A Landau-level droplet of 20 bosons at L = 5 with Gaussian repulsion: bounds from pair numbers

20 bosons in the plane are restricted to one Landau level, with orbitals of angular momentum 0, 1, 2, … and total angular momentum L = 5, which leaves 7 states. A pair of relative angular momentum m (even) has the energy V_m = (3/4)^m, as for a Gaussian potential in the lowest level. Bound the least interaction energy E.

After allowing for any numerical error, bounds are rounded outwards (lower ones down, upper ones up).

The energy is Σ V_m n_m, where n_m ≥ 0 is the mean number of pairs with that m, so conditions on the n_m bound it from below. The m of the 190 pairs sum to 20/2 times the part of L that isn't in the centre of mass, so Σ m n_m ≤ 20·5/2 = 50, a mean m ≤ 5/19. The optimum, on the convex hull of V_m, is n₀ = 165 and n₂ = 25, with V₀ = 1 and V₂ = 9/16, so E ≥ 165·1 + 25·(9/16) → 179.06.

The guiding-centre structure factor at wave number √x is a mean square. Averaged over directions, that says S(x) = 10 exp(x/2) + Σ n_m L_m(x) ≥ 0, with Laguerre's L_m. That optimum satisfies this at all 19 points tried, so nothing is gained.

From above, the best single configuration, in the orbitals 0¹⁸ 2¹ 3¹ (exponents are occupations), has n₀, n₂, n₄ ≈ 167.13, 22.75, 0.13 and, from all its unrounded n_m, E ≤ 179.97. Diagonalization gives 165.00, 25.00, 0 and E ≤ 179.07. So the pair bound is already sharp, to within 10⁻⁶ before rounding.

For L = 2 to 7, the best of these methods, rerun at each L, put E in [185.62, 185.63], [183.43, 183.44], [181.25, 181.26], [179.06, 179.07], [176.87, 176.88], [174.68, 174.69]. So it falls strictly on reaching L = 3, 4, 5, 6 and 7, where the lowest state can't be a centre-of-mass excitation.